Ground state of a quantum graph with three independent loops and three Dirichlet ends

The wires are AB, AF, BC, BD, BE, DF, DG, EH, EI, GH, GI, IJ, AO, FO, HO of length 1. On each, the Hamiltonian is −d²/dx². At an end marked O, ψ = 0. At the vertices A to J, ψ is continuous and its outgoing slopes add up to zero. Bound the lowest level λ₁.

Bounds are rounded outwards (lower ones down, upper ones up), and the tabulated energies are rounded up. Gaps come from the printed bounds.

The total length is 15, and cutting BC or IJ would isolate a part from O, so rearrangement onto an interval with one free end gives λ₁ ≥ π²/900 ≥ 0.0109.

The torsion function w solves −w″ = 1. Its vertex values, named after the vertices, obey Σ(own − neighbour's)/ℓ = Σℓ/2, summed over a vertex's wires, of lengths ℓ:

6A − 2B − 2F = 3
−A + 4B − C − D − E = 2
−2B + 2C = 1
−2B + 6D − 2F − 2G = 3
−2B + 6E − 2H − 2I = 3
−2A − 2D + 6F = 3
−2D + 6G − 2H − 2I = 3
−2E − 2G + 6H = 3
−2E − 2G + 6I − 2J = 3
−2I + 2J = 1

So (A, B, C, D, E, F, G, H, I, J) = (2027, 3352, 3598, 3208, 3591, 1991, 3543, 2624, 4059, 4305)/492.

wire | ℓ | w, with x from the first end | maximum | ∫w | ∫w²
AB | 1 | 2027/492 + 1571x/492 − x²/2 | 6.813 at B | 5.550 | 31.41
AF | 1 | 2027/492 + 35x/82 − x²/2 | 4.211 at x = 35/82 | 25/6 | 17.36
BC | 1 | 838/123 + x − x²/2 | 7.313 at C | 293/41 | 51.09
BD | 1 | 838/123 + 17x/82 − x²/2 | 6.834 at x = 17/82 | 27/4 | 45.57
BE | 1 | 838/123 + 485x/492 − x²/2 | 7.299 at x = 485/492 | 7.139 | 50.99
DF | 1 | 802/123 − 971x/492 − x²/2 | 6.520 at D | 5.367 | 29.31
DG | 1 | 802/123 + 581x/492 − x²/2 | 7.201 at G | 6.944 | 48.26
EH | 1 | 1197/164 − 721x/492 − x²/2 | 7.299 at E | 6.399 | 41.28
EI | 1 | 1197/164 + 119x/82 − x²/2 | 33/4 at I | 7.858 | 61.82
GH | 1 | 1181/164 − 673x/492 − x²/2 | 7.201 at G | 6.351 | 40.62
GI | 1 | 1181/164 + 127x/82 − x²/2 | 33/4 at I | 7.809 | 61.07
IJ | 1 | 33/4 + x − x²/2 | 35/4 at J | 103/12 | 73.70
AO | 1 | 2027/492 − 1781x/492 − x²/2 | 4.120 at A | 2.143 | 6.01
FO | 1 | 1991/492 − 1745x/492 − x²/2 | 4.047 at F | 2.107 | 5.80
HO | 1 | 16/3 − 29x/6 − x²/2 | 16/3 at H | 11/4 | 9.93

For a positive function, the least value of −w″/w is a lower bound (Barta), so λ₁ ≥ 1/max w ≥ 0.1142. As a trial state, w gives λ₁ ≤ ∫w/∫w² ≈ 87.06/574.2, at most 0.1517.

A bound on λ₂ comes from the trace of the Green function. Between vertices it is the inverse R of the conductance matrix, and 492R has the lower triangle

A: 271
B: 182 400
C: 182 400 892
D: 146 256 256 400
E: 129 270 270 222 459
F: 139 146 146 182 117 271
G: 117 222 222 270 279 129 459
H: 82 164 164 164 246 82 246 328
I: 123 246 246 246 369 123 369 246 615
J: 123 246 246 246 369 123 369 246 615 1107

Setting ψ = 0 at all vertices lowers no level, and reduces Σ1/λₙ by T = Σℓ(Rᵤᵤ + Rᵤᵥ + Rᵥᵥ)/3 = (853 + 681 + 1692 + 1056 + 1129 + 853 + 1129 + 1033 + 1443 + 1033 + 1443 + 2337 + 271 + 271 + 328)/1476 = 432/41. It leaves the lowest levels π² and π². So 1/λ₁ ≤ T + 1/π², or λ₁ ≥ 0.09400, and 1/λ₂ ≤ T + 2/π² − 1/0.1517, or λ₂ ≥ 0.241.

With more digits, the energy of w is 87.0630/574.232 ≈ 0.151616, and its variance is 15/574.232 − 0.151616² ≈ 0.003134. Temple's bound is 0.151616 − 0.003134/(0.241 − 0.151616), so λ₁ ≥ 0.1165, above Barta's 0.1142. Each further step solves −v″ = w and replaces w by v. The table gives its energy and variance, and Temple's bound both with λ₂ ≥ 0.241 and with λ₂ ≥ 0.678, which an exact count of levels proves.

step | upper | variance | lower, with 0.241 | with 0.678 | smaller gap/upper | time so far
1 | 0.15162 | 0.003134 | 0.1165 | 0.1456 | 4.0% | <1 ms
2 | 0.150011 | 3.13×10⁻⁵ | 0.149667 | 0.149951 | 0.040% | 2 ms
3 | 0.14996355 | 1.2×10⁻⁶ | 0.1499503 | 0.1499612 | 0.0016% | 5 ms
4 | 0.149961455 | 5.6×10⁻⁸ | 0.14996083 | 0.14996134 | 7.7×10⁻⁵% | 8 ms